The best order of 7 unequal ions in a linear harmonic trap

7 classical particles move on the x axis: 3 of kind A (charge q = 1, trap energy 0.5x²), 2 of kind B (charge q = 1, trap energy x²), 1 of kind C (charge q = 2, trap energy 0.5x²) and 1 of kind D (charge q = 4, trap energy 1.5x²). A pair at distance r adds qq′/r. Find the order in the ground state, and enclose its energy E₀.

Bounds, including the cost of other orders, are rounded outwards (lower ones down, upper ones up), and the closest rival's energy down and its slack up. Percentages come from the printed bounds.

Clusters first. Write each trap energy as kx²/2. The k total 11, so Lagrange's identity bounds the trap energy below by Σ_pairs kk′r²/22, and each pair can be minimized alone.
pair | number | energy | best r | minimum
AA | 3 | (1/22)r² + 1/r | 2.224 | 0.6745
AB | 6 | (1/11)r² + 1/r | 1.765 | 0.8498
AC | 3 | (1/22)r² + 2/r | 2.802 | 1.0706
AD | 3 | (3/22)r² + 4/r | 2.448 | 2.4512
BB | 1 | (2/11)r² + 1/r | 1.401 | 1.0706
BC | 2 | (1/11)r² + 2/r | 2.224 | 1.3489
BD | 2 | (3/11)r² + 4/r | 1.943 | 3.0883
CD | 1 | (3/22)r² + 8/r | 3.084 | 3.8910
So E₀ ≥ 31.52. The sum of a triple's three such pair energies has the minimum (certified as below) AAA 2.258 (×1), ABA 2.485 (×6), AAC 3.052 (×3), ADA 6.052 (×3), ABB 2.984 (×3), ABC 3.363 (×6), ABD 6.623 (×6), CAD 7.878 (×3), BBC 3.984 (×1), BBD 7.756 (×1), CBD 8.498 (×2). Each pair lies in 5 triples, and dividing the total by 5 gives E₀ ≥ 33.14. The 35 clusters of 4, divided by 10, give 34.86. The 21 clusters of 5, divided by 10, give 36.40.

In a fixed order each pair energy is convex in x′ − x, so it lies above its tangent at trial positions, a constant force qq′/r². The particles then decouple. With G the net force on one from the others, minimizing kx²/2 − Gx gives E ≥ E_trial − Σ (kx − G)²/(2k) for that whole order. Take ADBBAAC at −2.64, −1.29, −0.17, 0.45, 1.11, 1.82, 3. For each later particle, a row gives the distance, the pair energy and the force on that particle.
A₁ | 1.35, 2.962963, 2.1948 | 2.47, 0.4048583, 0.1639 | 3.09, 0.3236246, 0.1047 | 3.75, 0.2666667, 0.0711 | 4.46, 0.2242152, 0.0503 | 5.64, 0.3546099, 0.0629
D₂ | 1.12, 3.5714286, 3.1888 | 1.74, 2.2988506, 1.3212 | 2.4, 1.6666667, 0.6944 | 3.11, 1.2861736, 0.4136 | 4.29, 1.8648019, 0.4347
B₃ | 0.62, 1.6129032, 2.6015 | 1.28, 0.78125, 0.6104 | 1.99, 0.5025126, 0.2525 | 3.17, 0.6309148, 0.199
B₄ | 0.66, 1.5151515, 2.2957 | 1.37, 0.729927, 0.5328 | 2.55, 0.7843137, 0.3076
A₅ | 0.71, 1.4084507, 1.9837 | 1.89, 1.0582011, 0.5599
A₆ | 1.18, 1.6949153, 1.4364
particle | G | kx | slack
A₁ | −2.6477 | −2.64 | 3.0×10⁻⁵
D₂ | −3.8579 | −3.87 | 2.4×10⁻⁵
B₃ | −0.3107 | −0.34 | 0.00021
B₄ | 0.8913 | 0.9 | 1.9×10⁻⁵
A₅ | 1.128 | 1.11 | 0.00016
A₆ | 1.7965 | 1.82 | 0.00028
C₇ | 3.0005 | 3 | 1.3×10⁻⁷
The rows' pair energies sum to 4.5369377 + 10.6879214 + 3.5275806 + 3.0293922 + 2.4666518 + 1.6949153, and the trap adds 12.9846000. The minimum for ADBBAAC is therefore in [38.92727, 38.92800].

trial for ADBBAAC | lower | upper | gap/E₀
equal spacing 0.9 from −2.4, matched to the equilibrium | 25 | 41 | 41%
equilibrium rounded to 0.1 | 38.24 | 38.99 | 1.9%
equilibrium rounded to 0.01 | 38.92727 | 38.92800 | 0.0019%
equilibrium rounded to 0.001 | 38.927852 | 38.927920 | 0.00017%
Measured from the final upper bound, the cluster bounds leave 19%, 15%, 10% and 6.5%.

The closest rival, CAABBAD, taken at −2.997, −1.82, −1.117, −0.466, 0.13, 0.77, 1.945, has the unbalanced forces 0.002, 0.001, −0.004, −0.009, 0.01, −0.0004, 0.001, so it can't go below its energy less its slack, 38.93190 − 0.00006 = 38.93184. Certifying all 210 orders (up to reflection) at their equilibria, in interval arithmetic, took 0.2 s. The table has the lowest 14 and the highest two.
rank | order | spacings | E, at least
1 | ADBBAAC | 1.35, 1.12, 0.62, 0.66, 0.71, 1.18 | 38.927913
2 | CAABBAD | 1.18, 0.70, 0.65, 0.60, 0.64, 1.18 | 38.93190
3 | CAAABBD | 1.16, 0.69, 0.63, 0.61, 0.61, 1.23 | 39.032
4 | CAABABD | 1.17, 0.70, 0.65, 0.59, 0.60, 1.21 | 39.186
5 | AAABBDC | 0.80, 0.69, 0.66, 0.62, 1.11, 1.83 | 39.224
6 | ADBABAC | 1.35, 1.11, 0.61, 0.59, 0.74, 1.20 | 39.389
7 | CABABAD | 1.20, 0.74, 0.59, 0.59, 0.64, 1.17 | 39.393
8 | ADABBAC | 1.34, 1.09, 0.61, 0.61, 0.75, 1.21 | 39.425
9 | AADBBAC | 0.83, 1.17, 1.06, 0.63, 0.76, 1.22 | 39.431
10 | CABBAAD | 1.20, 0.74, 0.60, 0.59, 0.62, 1.15 | 39.444
11 | AABBDAC | 0.83, 0.74, 0.63, 1.05, 1.20, 1.23 | 39.658
12 | CABAABD | 1.19, 0.73, 0.58, 0.58, 0.60, 1.21 | 39.672
13 | AABABDC | 0.82, 0.72, 0.59, 0.61, 1.10, 1.83 | 39.729
14 | AABBADC | 0.82, 0.73, 0.60, 0.60, 1.08, 1.81 | 39.814
209 | BAAACDB | 0.58, 0.58, 0.57, 0.73, 1.22, 1.01 | 48.28
210 | BAACDAB | 0.58, 0.58, 0.73, 1.23, 1.03, 0.61 | 48.35
The first equilibrium's energy is at most 38.927914. So 38.927913 ≤ E₀ ≤ 38.927914, and the ground state is ADBBAAC. Any inequivalent order costs at least 0.0039 more, about 0.010% of E₀.